Closed-walk bounds for the Γ-matrix Kitaev model on a five-coordinated tetragonal net, K = (1, 1, 1)

Spins 3/2, each with five anticommuting Hermitian matrices Γ that square to 1, sit on an infinite five-coordinated tetragonal net. Its 3D cell has eight sites (A1 to A8), and A3(0,−1,−1) is A3 shifted by (0,−1,−1) cells. Each cell's 20 bonds form three symmetry classes:
class 1, K₁ = 1: A1–A3(0,−1,−1), A2–A5, A4–A8, A6–A7 (making dimers)
class 2, K₂ = 1: A1–A4, A1–A4(0,0,−1), A2–A3, A2–A3(0,0,−1), A5–A6, A5–A6(0,0,−1), A7–A8(0,1,0), A7–A8(0,1,1) (making chains)
class 3, K₃ = 1: A1–A2, A1–A8(−1,0,0), A2–A6(−1,0,−1), A3–A4(−1,1,0), A3–A5(0,1,0), A4–A7, A5–A7(−1,0,0), A6–A8(0,0,1) (making squares)
A site uses a different Γ for each of its bonds in H = Σ K ΓᵢΓⱼ. Bound the ground-state energy per site, e, without assuming a flux sector.

Bounds are rounded outwards (lower ones down, upper ones up), and any percentage after “over” down. Gaps come from the printed bounds.

Kitaev's mapping turns H into free Majorana fermions with conserved bond signs uᵢⱼ = −uⱼᵢ = ±1. For the best signs, e = −⟨|ε|⟩/2, averaged over the eigenvalues ε of Mᵢⱼ = iKuᵢⱼ. Row sums show |ε| ≤ 5. The moments μₙ = ⟨εⁿ⟩ count closed walks, and odd loops cancel against their reverses. Let w₁ be the mean product of iu around these loops, from −1 (π flux) to 1:
w₁: A1–A2–A6(−1,0,−1)–A8(−1,0,0), two squares a cell
With ΣK² = 5 at A1,
  μ₂ = 5
  μ₄ = 45 + 2w₁
  μ₆ = 485 + 48w₁ + 72v
where −1 ≤ v ≤ 1 averages the 48 further loops a cell that 6 steps can trace.

Cauchy–Schwarz gives e ≥ −√μ₂/2 ≥ −1.1181. An even polynomial that touches t = |ε| from above at 2 and 4 uses more:
  2816 + 1200t² − 48t⁴ + t⁶ − 3456t = (t − 2)²(t − 4)²(44 + 12t + t²) ≥ 0.
Averaging gives 3456⟨|ε|⟩ ≤ 7141 − 48w₁ + 72v, which is at most 7261, at w₁ = −1 and v = 1. So e ≥ −7261/6912 > −1.0505.

For a trial sector, take u = 1 along each bond as listed, but −1 on A1–A8(−1,0,0), A4–A7 and A6–A8(0,0,1), repeated in every cell. Then w₁ = −1, and this sector has μ₄ = 43 and μ₆ = 497. Hölder's inequality gives e ≤ −√(μ₂³/μ₄)/2 ≤ −0.8524, and polynomials under |ε| of degree 8 and 32 give −0.9779 and −1.0251. An uncertified band sum is −1.0263.

Any even polynomial above |ε| on [0, 5] bounds e from below once every loop is given its worst flux. A linear program picks one of each degree, and Sturm's theorem checks it. The last two columns describe the uncertified optimum, and like the gap they use the loop relations.
degree | loop types | e ≥ | with loop relations | relative gap to −1.0251 | touches at t | w₁
2 | 0 | −1.1181 | −1.1181 | 9.1% | 2.2 | –
4 | 1 | −1.0765 | −1.0765 | 5.0% | 2.0, 5.0 | −1
6 | 9 | −1.0458 | −1.0425 | 1.7% | 1.7, 3.6 | −1
8 | 44 | −1.0458 | −1.0384 | 1.3% | 1.6, 3.4, 5.0 | −1
10 | 345 | −1.0458 | −1.0313 | 0.60% | 1.3, 2.6, 3.9 | −1
The 7394 loop relations at degree 10 are among the linear inequalities that follow when two loops' signs fix that of a third.

The best lower bound is the table's entry for degree 10 with loop relations, from a separate polynomial that isn't printed. So −1.0313 ≤ e ≤ −1.0251. At degree 10 with the loop relations, w₁ ≥ −0.39 would force e ≥ −1.0250, so over 69% of those squares have π flux.